A strict-correlation bound on the ground state of four electrons hopping on 10 sites of a square lattice

A finite lattice model has four spin-polarized electrons, at most one per site. The sites are A (2,0), B (3,0), C (0,1), D (1,1), E (2,1), F (3,1), G (4,1), H (0,2), J (2,2), K (3,2):

      A B
  C D E F G
  H   J K

The Coulomb pair energy 120/r is rounded to w = 120, 85, 60, 54, 42, 40, 38, 33, 30, 29 at squared distances r² = 1, 2, 4, 5, 8, 9, 10, 13, 16, 17. A neutralizing background, −(2/5)Σ_j w_ij, gives the rounded site energies v = A −270, B −260, C −222, D −281, E −330, F −315, G −223, H −200, J −277, K −262. With n_i counting the particles on site i, the Hamiltonian is Ĥ = T + Σ v_i n_i + W, where W is the total repulsion and T hops with amplitude −t = −10 along the bonds AB, AE, BF, CD, CH, DE, EF, EJ, FG, FK, JK. E₀ is its lowest eigenvalue.

Bounds are rounded outwards (lower ones down, upper ones up). Gaps come from the printed numbers.

The pair energies are
    B  C   D   E   F   G   H   J   K
A 120 54  85 120  85  54  42  60  54
B     38  54  85 120  85  33  54  60
C        120  60  40  30 120  54  38
D            120  60  40  85  85  54
E                120  60  54 120  85
F                    120  38  85 120
G                         29  54  85
H                             60  40
J                                120

Upper bounds. Without hopping, the best configuration (list of occupied sites) is BCEK, with repulsion 38 + 85 + 60 + 60 + 38 + 85 = 366 and site energy −1074, so E₀ ≤ −708. A trial vector from diagonalizing 210 states gives E₀ ≤ −733.92, with ⟨n⟩ = A 0.60, B 0.35, C 0.74, D 0.10, E 0.35, F 0.60, G 0.13, H 0.17, J 0.62, K 0.34. Gaps are relative to the 25.92 that hopping gains.

Lower bounds. For any potential u, Ĥ = (T + Σ (v_i + u_i) n_i) + (W − Σ u_i n_i). The first part describes free fermions, and is at least the sum of its lowest filled levels, which are rounded down here. The second is classical, and is at least its minimum over the 210 configurations.
1. Take u = 0. The filled levels sum to −339.86 − 314.84 − 282.09 − 279.86 = −1216.65. The classical minimum is 299, at AGHJ. So E₀ ≥ −917.65 (gap 709%).
2. Take u = −v, which leaves bare hopping. The filled levels sum to −26.39 − 14.99 − 10.00 − 8.39 = −59.77. The classical minimum is 366 − 1074 = −708, at BCEK. So E₀ ≥ −767.77 (gap 131%).
3. Take the mean field of the trial occupations, Σ_{j≠i} w_ij ⟨n_j⟩, rounded and shifted: u = (80, 105, 0, 154, 177, 113, 76, 57, 81, 108). The filled levels sum to −224.28 − 210.93 − 198.84 − 193.51 = −827.56. The classical minimum is 326 − 424 = −98, at BDHK. So E₀ ≥ −925.56 (gap 739%).
4. Maximize over u, which is Kohn–Sham theory with the strictly correlated functional, and round: u = (58.5, 49, 9, 91, 122, 110, 28, 0, 65.5, 51). The filled levels sum to −234.38 − 221.32 − 221.26 − 214.85 = −891.81. The classical minimum is 378 − 243 = 135, at ACFJ (tied with ADFJ, ADGJ, BCEK, BDHK and BEHK). So E₀ ≥ −756.81 (gap 88%).

Before u is rounded, mixtures of the free ground states and of the classical minima share one density, A 0.51, B 0.49, C 0.74, D 0.12, E 0.47, F 0.43, G 0.07, H 0.17, J 0.51, K 0.49 (uncertified). The determinant of the filled levels is itself a trial state, with energy at most −716.2. The gap of 22.89 has two sources: the trial vector lies 10.39 above step 4's sum of levels and 12.50 above its classical minimum. Eight of the vector's likeliest configurations are
configuration | repulsion W | Σu | W − Σu above its minimum | probability
ACFJ | 54 + 85 + 60 + 40 + 54 + 85 = 378 | 243 | 0 | 0.302
BCEK | 38 + 85 + 60 + 60 + 38 + 85 = 366 | 231 | 0 | 0.146
AFHJ | 85 + 42 + 60 + 38 + 85 + 60 = 370 | 234 | 1 | 0.063
ACGJ | 54 + 54 + 60 + 30 + 54 + 54 = 306 | 161 | 10 | 0.051
BEHK | 85 + 33 + 60 + 54 + 85 + 40 = 357 | 222 | 0 | 0.039
ADFJ | 85 + 85 + 60 + 60 + 85 + 85 = 460 | 325 | 0 | 0.036
BCFJ | 38 + 120 + 54 + 40 + 54 + 85 = 391 | 233.5 | 22.5 | 0.035
ACFK | 54 + 85 + 54 + 40 + 38 + 120 = 391 | 228.5 | 27.5 | 0.027

Changing the hopping, with u optimized anew and each gap relative to that hopping's gain:
t | E₀ ≥, with u = 0 | E₀ ≥, best u | E₀ ≤ | gap
2 | −904.6 | −715.47 | −709.14 | 555%
8 | −912.9 | −745.83 | −725.19 | 120%
10 | −917.7 | −756.81 | −733.92 | 88%
20 | −953.4 | −813.56 | −785.88 | 36%
80 | −1269.5 | −1168.57 | −1136.62 | 7.5%
200 | −1973.9 | −1884.60 | −1851.59 | 2.9%